Bounds on the magnetization curve of the spin-1 Heisenberg antiferromagnet on a bond-depleted triangular lattice, J = (1, 2/3, 1/2, 2/3)

Spins 1 sit on an infinite triangular lattice with 4/15 of its bonds removed. Its 2D cell has five sites (A1, A2, B, C1, C2), and B(1,0) is B shifted by (1,0) cells. Each cell's eleven bonds form four symmetry classes:
class 1, J₁ = 1: A1–B, A1–B(1,0), A2–B, A2–B(1,0) (making one-dimensional strands)
class 2, J₂ = 2/3: A1–C1, A1–C1(1,0), A2–C2(0,−1), A2–C2(1,−1) (making chains)
class 3, J₃ = 1/2: C1–C2, C1–C2(−1,0) (making chains)
class 4, J₄ = 2/3: A1–A2 (making dimers)
H = Σ J Sᵢ·Sⱼ − h Σ Sᶻᵢ counts each bond once, with ħ = 1. Bound the ground-state energy per site e at every h ≥ 0, and the field h* at which all spins become polarized.

Decimal bounds and ranges are rounded outwards (lower ends down, upper ends up). Gaps come from the rounded bounds.

Let c₁, c₂, c₃, c₄ be the mean of ⟨S·S⟩ over each class, and m that of ⟨Sᶻ⟩, which by site letter is m = (2/5)m(A) + (1/5)m(B) + (2/5)m(C). Then e = (4/5)c₁ + (8/15)c₂ + (1/5)c₃ + (2/15)c₄ − hm. A piece with total spin T has Tᶻ ≤ T, so any rising line under its levels, plotted against T, is an operator inequality in Tᶻ. Averaged over the piece's symmetry copies, it holds for these means in any state. S₁, S₂, … are a piece's spins as listed, and a sum of spins shares its letter with its quantum number.

The bond A1–B has levels −2, −1, 1 at T = 0, 1, 2, so c₁ ≥ max[−2, m(A) + m(B) − 2, 2m(A) + 2m(B) − 3].
The bond A1–C1 likewise gives c₂ ≥ max[−2, m(A) + m(C) − 2, 2m(A) + 2m(C) − 3].
The bond C1–C2 likewise gives c₃ ≥ max[−2, 2m(C) − 2, 4m(C) − 3].
The bond A1–A2 likewise gives c₄ ≥ max[−2, 2m(A) − 2, 4m(A) − 3].
(a) On the triangle {A1, A2, B}, T = S₁+S₂+S₃ gives S₁·S₂ + S₁·S₃ + S₂·S₃ = (1/2)T(T+1) − 3. Its lowest level for each T is −3, −2, 0, 3 at T = 0, 1, 2, 3, and Tᶻ averages to 2m(A) + m(B). So
  2c₁ + c₄ ≥ max[−3, 2m(A) + m(B) − 3, 4m(A) + 2m(B) − 4, 6m(A) + 3m(B) − 6].
(b) On the square {A1, A1(1,0), B(1,0), C1(1,0)} (opposite corners first), K = S₁+S₂, L = S₃+S₄ and T = K+L give K·L = (1/2)T(T+1) − (1/2)L(L+1) − (1/2)K(K+1). Its lowest level for each T is −6, −5, −3, 0, 4 at T = 0, 1, 2, 3, 4, and Tᶻ averages to 2m(A) + m(B) + m(C). So
  2c₁ + 2c₂ ≥ max[−6, 2m(A) + m(B) + m(C) − 6, 4m(A) + 2m(B) + 2m(C) − 7, 6m(A) + 3m(B) + 3m(C) − 9, 8m(A) + 4m(B) + 4m(C) − 12].
(c) On the four-arm star {A1, B, C1, B(1,0), C1(1,0)}, K = S₂+S₃+S₄+S₅ and T = S₁+K give S₁·K = (1/2)T(T+1) − (1/2)K(K+1) − 1. Its lowest level for each T is −2, −3, −4, −5, −1, 4 at T = 0, 1, 2, 3, 4, 5, and Tᶻ averages to m(A) + 2m(B) + 2m(C). So
  2c₁ + 2c₂ ≥ max[−5, 4m(A) + 8m(B) + 8m(C) − 17, 5m(A) + 10m(B) + 10m(C) − 21].
(d) On the two-arm star {A1, C1, C1(1,0)}, K = S₂+S₃ and T = S₁+K give S₁·K = (1/2)T(T+1) − (1/2)K(K+1) − 1. Its lowest level for each T is −2, −3, −1, 2 at T = 0, 1, 2, 3, and Tᶻ averages to m(A) + 2m(C). So
  2c₂ ≥ max[−3, 2m(A) + 4m(C) − 5, 3m(A) + 6m(C) − 7].

Minimizing e under these, with c₁ ≤ 1, c₂ ≤ 1, c₃ ≤ 1, c₄ ≤ 1, |m(A)| ≤ 1, |m(B)| ≤ 1 and |m(C)| ≤ 1, gives a broken line:
h | optimal c₁, c₂, c₃, c₄ | optimal m(A), m(B), m(C) | e ≥
0 to 2/3 | −1, −3/2, −2, −1 | 1/2, −1, 0 | −32/15
2/3 to 4/3 | −1, −3/2, −2, 0 | 1/2, 0, 0 | −2 − (1/5)h
4/3 to 10/3 | −1, −3/2, −1, −1/2 | 0, 1/2, 1/2 | −28/15 − (3/10)h
10/3 to 88/21 | −31/27, −7/18, 23/27, 8/27 | 4/27, 19/27, 26/27 | −371/405 − (79/135)h
88/21 to 824/165 | −9/8, −3/8, 5/6, 1/3 | 1/6, 17/24, 23/24 | −8/9 − (71/120)h
824/165 to 16/3 | −1, −1/14, 1, 4/7 | 2/7, 5/7, 1 | −59/105 − (23/35)h
16/3 to 6 | −1, 1/4, 1, 1 | 1/2, 1/2, 1 | −1/3 − (7/10)h
6 to 7 | −1/2, 5/8, 1, 1 | 3/4, 1/2, 1 | 4/15 − (4/5)h
above 7 | 1, 1, 1, 1 | 1, 1, 1 | 5/3 − h
As e is concave in h, and its slope is at least −1, only the corners need proof, each by a positive combination of the inequalities. For example:
  h = 0: e = (1/5)c₃ + (2/15)(2c₁ + c₄) + (8/15)(c₁ + c₂) ≥ −2/5 − 2/5 − 4/3 = −32/15
  h = 88/21: e = (16/105)(c₁ − m(A) − m(B)) + (1/5)(c₃ − 4m(C)) + (2/15)(2c₁ + c₄ − 4m(A) − 2m(B)) + (116/315)(c₁ + c₂ − 2m(A) − m(B) − m(C)) + (4/315)(c₁ + c₂ − 2m(A) − 4m(B) − 4m(C)) + (8/105)(2c₂ − 3m(A) − 6m(C)) ≥ −32/105 − 3/5 − 8/15 − 58/45 − 34/315 − 8/15 = −1061/315
  h = 7: e = (2/5)(−m(C)) + (2/5)(c₁ − 2m(A) − 2m(B)) + (1/5)(c₃ − 4m(C)) + (1/15)(−c₄) + (1/5)(2c₁ + c₄ − 6m(A) − 3m(B)) + (4/15)(2c₂ − 3m(A) − 6m(C)) ≥ −2/5 − 6/5 − 3/5 − 1/15 − 6/5 − 28/15 = −16/3

Trial states give upper bounds. In the cone state the spins have azimuth 0° at A1, 0° at A2, 180° at B, 180° at C1, 0° at C2, advancing by 0° and 180° per cell along the axes, and one polar angle θ. So e ≤ −(7/5) sin²θ + (5/3) cos²θ − h cos θ, which is least at cos θ = (15/92)h, up to 1.
State 1 has all spins up: c₁ = 1, c₂ = 1, c₃ = 1, c₄ = 1 and m = 1, so e ≤ 5/3 − h.

The pieces are added one at a time below. Gaps are relative to 1.400, the size of the trial energy at h = 0. The last column is what the inequalities allow once e is at most the trial energy, before that is rounded.
h | e ≥ from bonds | with (a) | with (b) | with (c) | with (d) | e ≤ | gap | m over its saturated value
0 | −3.334 | −2.934 | −2.400 | −2.134 | −2.134 | −1.400 (cone) | 52% | ≤ 0.44
1 | −3.334 | −2.934 | −2.400 | −2.200 | −2.200 | −1.481 (cone) | 51% | ≤ 0.60
2 | −3.334 | −2.934 | −2.467 | −2.467 | −2.467 | −1.726 (cone) | 53% | ≤ 0.71
3 | −3.467 | −3.067 | −2.767 | −2.767 | −2.767 | −2.133 (cone) | 45% | ≤ 0.80
4 | −3.800 | −3.534 | −3.267 | −3.267 | −3.257 | −2.704 (cone) | 40% | 0.17 to 0.88
5 | −4.400 | −4.134 | −3.867 | −3.867 | −3.848 | −3.438 (cone) | 29% | 0.34 to 0.95
6 | −5.000 | −4.734 | −4.600 | −4.600 | −4.534 | −4.334 (cone) | 14% | 0.55 to 1.00

Above h = 7 the lower bound equals the polarized state's energy, so h* ≤ 7. The cone is lower than that state up to h = 92/15. Small tilts εu, with u = −5, −5, 7, 2, −2 on A1, A2, B, C1, C2 and reversed with each step along the second axis, do better. As Σ(uᵢ − uⱼ)² is 576, 196, 32 and 0 by class, they change a cell's energy by ε²/2 times hΣSᵢuᵢ² − ΣJSᵢSⱼ(uᵢ − uⱼ)² = 107h − 2168/3, which is negative for h < 2168/321. So 6.753 ≤ h* ≤ 7.000.